A sum of squares for six Majorana fermions with seven couplings

The γᵢ are Hermitian, with γᵢγⱼ + γⱼγᵢ = 2δᵢⱼ, and act on 8 states, of both fermion parities. A string is a Hermitian product such as iγ₁γ₂, and squares to 1. Enclose the lowest eigenvalue E₀ of
  (a) H = 3iγ₂γ₆ − 2iγ₅γ₆ + 2γ₁γ₂γ₃γ₄ − 2γ₁γ₂γ₃γ₅ + γ₁γ₄γ₅γ₆ + 2γ₂γ₃γ₄γ₅ + 3γ₂γ₃γ₅γ₆
  (b) H = 2iγ₂γ₆ + 4iγ₅γ₆ − 3γ₁γ₂γ₃γ₄ − 4γ₁γ₂γ₃γ₅ − 3γ₁γ₄γ₅γ₆ + 2γ₂γ₃γ₄γ₅ + 2γ₂γ₃γ₅γ₆

Bounds are rounded outwards (lower ones down, upper ones up). Unless stated otherwise, percentages come from the rounded numbers as printed.

(a) Giving each term its own lowest eigenvalue, E₀ ≥ −15. The aim is to write the energy as a constant plus squares A†A, whose means cannot be negative. Take
  A₁ = 1 − 5γ₁γ₂γ₃γ₅ − γ₁γ₄ + 2γ₄γ₅ + 2iγ₁γ₂γ₃γ₆ − 3iγ₁γ₃γ₅γ₆
    A₁†A₁ = 44 − 10γ₁γ₂γ₃γ₅ + 10γ₂γ₃γ₄γ₅ + 20γ₁γ₂γ₃γ₄ − 20iγ₅γ₆ + 30iγ₂γ₆ − 8iγ₁γ₂γ₃γ₄γ₅γ₆
  A₂ = 3γ₃ − γ₁γ₂γ₅ − γ₂γ₄γ₅ − 3γ₂γ₅γ₆
    A₂†A₂ = 20 − 6γ₁γ₂γ₃γ₅ + 6γ₂γ₃γ₄γ₅ + 18γ₂γ₃γ₅γ₆
Let W = 3A₁†A₁ + 5A₂†A₂, and compare it with the energy term by term:
operator | coefficient in W | in 30H
iγ₂γ₆ | 3·30 = 90 | 90
iγ₅γ₆ | 3·(−20) = −60 | −60
γ₁γ₂γ₃γ₄ | 3·20 = 60 | 60
γ₁γ₂γ₃γ₅ | 3·(−10) + 5·(−6) = −60 | −60
γ₁γ₄γ₅γ₆ | 0 | 30
γ₂γ₃γ₄γ₅ | 3·10 + 5·6 = 60 | 60
γ₂γ₃γ₅γ₆ | 5·18 = 90 | 90
iγ₁γ₂γ₃γ₄γ₅γ₆ | 3·(−8) = −24 | 0
1 | 3·44 + 5·20 = 232 | 0
So 30H = W − 232 + 30γ₁γ₄γ₅γ₆ + 24iγ₁γ₂γ₃γ₄γ₅γ₆. As ⟨W⟩ ≥ 0 and no string's mean exceeds 1 in size, E₀ ≥ (−232 − 30 − 24)/30 = −143/15 ≥ −9.5334.

For an upper bound, start from the state with iγ₂γ₃ = iγ₁γ₄ = iγ₅γ₆ = 1. With c = cos θ and s = sin θ, U = exp(iθG/2) has U†PU = cP + i·sPG if P anticommutes with G. Apply U in turn for
  G = iγ₂γ₅, c₁ = 15/17, s₁ = 8/17
  G = iγ₄γ₆, c₂ = 24/25, s₂ = 7/25
  G = iγ₁γ₆, c₃ = 24/25, s₃ = −7/25
Only products of the fixed strings have nonzero means in the starting state, so ⟨iγ₂γ₆⟩ = −s₁c₂c₃ = −4608/10625, ⟨iγ₅γ₆⟩ = c₁c₂c₃ = 1728/2125, ⟨γ₁γ₂γ₃γ₄⟩ = −c₁c₂c₃ = −1728/2125, ⟨γ₁γ₂γ₃γ₅⟩ = −c₂s₃ = 168/625, ⟨γ₁γ₄γ₅γ₆⟩ = −c₁ = −15/17, ⟨γ₂γ₃γ₄γ₅⟩ = −s₂ = −7/25, ⟨γ₂γ₃γ₅γ₆⟩ = −c₂c₃ = −576/625. This gives ⟨H⟩ = 3·(−4608/10625) − 2·(1728/2125) + 2·(−1728/2125) − 2·(168/625) − 15/17 + 2·(−7/25) + 3·(−576/625) ≤ −9.2985.

Hence −9.5334 ≤ E₀ ≤ −9.2985, a gap of 2.5% of the trial energy's depth below the spectrum's mean (at 0). Numerically (uncertified) E₀ ≈ −9.3218, so the lower bound has 90% of the slack. Of the unrounded lower bound's slack in the ground state, in shares rounded to add up, the squares in turn hold 20%, 17%, and the leftover terms 63%.

(b) Term by term, E₀ ≥ −20. Take
  A₁ = 8γ₁γ₂γ₃γ₄ + 8γ₂γ₃γ₅γ₆ − iγ₁γ₂γ₄γ₅
    A₁†A₁ = 129 − 128γ₁γ₄γ₅γ₆ + 16iγ₃γ₅
  A₂ = 2 + 10iγ₂γ₆ + 4γ₂γ₅ − 2iγ₃γ₅ + 3iγ₁γ₃γ₄γ₆ + 4iγ₁γ₃γ₅γ₆ + 2iγ₃γ₄γ₅γ₆
    A₂†A₂ = 153 + 40iγ₂γ₆ − 8iγ₃γ₅ + 80iγ₅γ₆ + 40γ₂γ₃γ₅γ₆ − 60γ₁γ₂γ₃γ₄ − 80γ₁γ₂γ₃γ₅ + 40γ₂γ₃γ₄γ₅ − 16iγ₂γ₃ − 24iγ₁γ₂γ₃γ₄γ₅γ₆ + 12γ₁γ₄γ₅γ₆
Let W = A₁†A₁ + 2A₂†A₂:
operator | in W | in 40H
iγ₂γ₆ | 2·40 = 80 | 80
iγ₅γ₆ | 2·80 = 160 | 160
γ₁γ₂γ₃γ₄ | 2·(−60) = −120 | −120
γ₁γ₂γ₃γ₅ | 2·(−80) = −160 | −160
γ₁γ₄γ₅γ₆ | −128 + 2·12 = −104 | −120
γ₂γ₃γ₄γ₅ | 2·40 = 80 | 80
γ₂γ₃γ₅γ₆ | 2·40 = 80 | 80
iγ₃γ₅ | 16 + 2·(−8) = 0 | 0
iγ₂γ₃ | 2·(−16) = −32 | 0
iγ₁γ₂γ₃γ₄γ₅γ₆ | 2·(−24) = −48 | 0
1 | 129 + 2·153 = 435 | 0
So 40H = W − 435 − 16γ₁γ₄γ₅γ₆ + 32iγ₂γ₃ + 48iγ₁γ₂γ₃γ₄γ₅γ₆. Thus E₀ ≥ (−435 − 16 − 32 − 48)/40 = −13.275.

For an upper bound, start from the state with iγ₂γ₃ = iγ₅γ₆ = −1, iγ₁γ₄ = 1. Apply U in turn for
  G = iγ₄γ₅, c₁ = 12/13, s₁ = 5/13
  G = iγ₁γ₅, c₂ = 40/41, s₂ = 9/41
  G = γ₁γ₃γ₄γ₆, c₃ = 40/41, s₃ = 9/41
Then ⟨iγ₂γ₆⟩ = −c₁c₂s₃ = −4320/21853, ⟨iγ₅γ₆⟩ = −c₁c₂c₃ = −19200/21853, ⟨γ₁γ₂γ₃γ₄⟩ = c₁c₂c₃ = 19200/21853, ⟨γ₁γ₂γ₃γ₅⟩ = s₁ = 5/13, ⟨γ₁γ₄γ₅γ₆⟩ = c₃ = 40/41, ⟨γ₂γ₃γ₄γ₅⟩ = −c₁s₂ = −108/533, ⟨γ₂γ₃γ₅γ₆⟩ = −c₁c₂ = −480/533. This gives ⟨H⟩ = 2·(−4320/21853) + 4·(−19200/21853) − 3·(19200/21853) − 4·(5/13) − 3·(40/41) + 2·(−108/533) + 2·(−480/533) ≤ −13.2172.

Hence −13.275 ≤ E₀ ≤ −13.2172, a gap of 0.44% of the trial energy's depth below the spectrum's mean (at 0). Numerically E₀ ≈ −13.2287, so the lower bound has 80% of the slack. The squares hold 17%, 40%, and the leftover terms 43%.